Where the heavier nuclei go in HeH₄⁵⁺ as an uneven chain

Sites 1–5 are fixed on the z axis at 0, 1.05, 1.75, 3.15 and 4.55. Arrangement I has He on 1; II has He on 2; III has He on 3; IV has He on 4; V has He on 5. The other sites hold protons. An electron in ℝ³ has H = −½Δ − Σ Zᵢ/rᵢ in atomic units, Zᵢ being the 5 charges and rᵢ its distances to them. How do I, II, III, IV and V rank by the ground energy E, and by E + U with the nuclear repulsion U?

Bounds are rounded outwards (lower ones down, upper ones up). Differences and the percentage come from the printed bounds.

First, each one's point group, its repulsion, and the upper bound from an atomic orbital exp(−Zᵢrᵢ) on the best site:
I (C∞v): U = 1/0.7 + 2/1.05 + 2/1.4 + 2/1.75 + 1/2.1 + 1/2.8 + 2/3.15 + 1/3.5 + 2/4.55 is in [8.098290, 8.098291]. Site 1 feels the potential 1/1.05 + 1/1.75 + 1/3.15 + 1/4.55 ≈ 2.06, and gives E ≤ −4.01.
II (C∞v): U = 2/0.7 + 2/1.05 + 2/1.4 + 1/1.75 + 2/2.1 + 1/2.8 + 1/3.15 + 2/3.5 + 1/4.55 is in [9.180097, 9.180098]. Site 2 feels the potential 1/0.7 + 1/1.05 + 1/2.1 + 1/3.5 ≈ 3.14, and gives E ≤ −4.88.
III (C∞v): U = 2/0.7 + 1/1.05 + 3/1.4 + 2/1.75 + 1/2.1 + 2/2.8 + 1/3.15 + 1/3.5 + 1/4.55 is in [9.108669, 9.108670]. Site 3 feels the potential 1/0.7 + 1/1.4 + 1/1.75 + 1/2.8 ≈ 3.07, and gives E ≤ −4.85.
IV (C∞v): U = 1/0.7 + 1/1.05 + 4/1.4 + 1/1.75 + 2/2.1 + 1/2.8 + 2/3.15 + 1/3.5 + 1/4.55 is in [8.259462, 8.259463]. Site 4 feels the potential 2/1.4 + 1/2.1 + 1/3.15 ≈ 2.22, and gives E ≤ −4.20.
V (C∞v): U = 1/0.7 + 1/1.05 + 3/1.4 + 1/1.75 + 1/2.1 + 2/2.8 + 1/3.15 + 2/3.5 + 2/4.55 is in [7.614163, 7.614164]. Site 5 feels the potential 1/1.4 + 1/2.8 + 1/3.5 + 1/4.55 ≈ 1.58, and gives E ≤ −3.56.

By Lieb's monotonicity theorem, E can't fall if none of the 10 distances shrinks. No matching of equal nuclei does that for any two of I, II, III, IV and V.

Write E = −k²/2. Relative to −½Δ + k²/2, each k/rᵢ has the eigenvalue 1/n on the nth shell of Sturmians (hydrogen orbitals with exponent k) about its site. Raising these to 1/(N+1) past shell N can only strengthen the attraction, and dropping them only weaken it, so finite matrices enclose E (Birman–Schwinger). The table has these enclosures, and how many of the 10 pairs they order.
N | I | II | III | IV | V | by E | by E+U | time
2 | [−5.77, −3.22] | [−6.25, −3.81] | [−6.17, −3.67] | [−5.65, −2.96] | [−5.60, −2.57] | 0 | 0 | 0.2 s
4 | [−4.70, −3.84] | [−5.35, −4.51] | [−5.26, −4.50] | [−4.56, −3.88] | [−4.23, −3.28] | 2 | 0 | 0.2 s
6 | [−4.46, −4.10] | [−5.15, −4.79] | [−5.08, −4.81] | [−4.39, −4.16] | [−3.89, −3.56] | 8 | 2 | 0.2 s
8 | [−4.39, −4.23] | [−5.09, −4.93] | [−5.04, −4.92] | [−4.340, −4.245] | [−3.80, −3.65] | 8 | 7 | 0.3 s
12 | [−4.352, −4.308] | [−5.052, −5.010] | [−5.013, −4.981] | [−4.317, −4.285] | [−3.754, −3.705] | 8 | 10 | 0.5 s

N = 12 leaves open I/IV, II/III in E. The ground state is invariant under its point group, and the same shells give a floor ρ under the second invariant level. So an invariant Gaussian trial function with variance σ² has Temple's E ≥ ⟨H⟩ − σ²/(ρ − ⟨H⟩).
I: 255 functions (15 s) give E ≤ ⟨H⟩ ≤ −4.336077 and σ² ≤ 0.000119; with ρ = −3.4, E(I) ≥ −4.336077 − 0.000119/0.936077 ≥ −4.33621.
II: 255 functions (15 s) give E ≤ ⟨H⟩ ≤ −5.0379096 and σ² ≤ 0.000175; with ρ = −3.21, E(II) ≥ −5.0379096 − 0.000175/1.8279096 ≥ −5.038006.
III: 255 functions (16 s) give E ≤ ⟨H⟩ ≤ −5.001876 and σ² ≤ 0.000190; with ρ = −3.23, E(III) ≥ −5.001876 − 0.000190/1.771876 ≥ −5.00199.
IV: 255 functions (15 s) give E ≤ ⟨H⟩ ≤ −4.304794 and σ² ≤ 0.000120; with ρ = −3.61, E(IV) ≥ −4.304794 − 0.000120/0.694794 ≥ −4.30497.

With the best bounds above, the differences in E are III − II in [0.03591, 0.03613], I − III in [0.66566, 0.66592], IV − I in [0.03110, 0.03142] and V − IV in [0.550, 0.600]. So II < III < I < IV < V. The widest enclosure is 3.8% of the least difference between II and V, 1.2839096. Despite a smaller U, I binds the electron better than IV. The single orbitals wrongly put IV below I. The differences in E + U are V − I in [0.097, 0.148], IV − V in [0.045, 0.095], III − IV in [0.15201, 0.15231] and II − III in [0.03529, 0.03551]. So I < V < IV < III < II. I beats V although its nuclei repel more.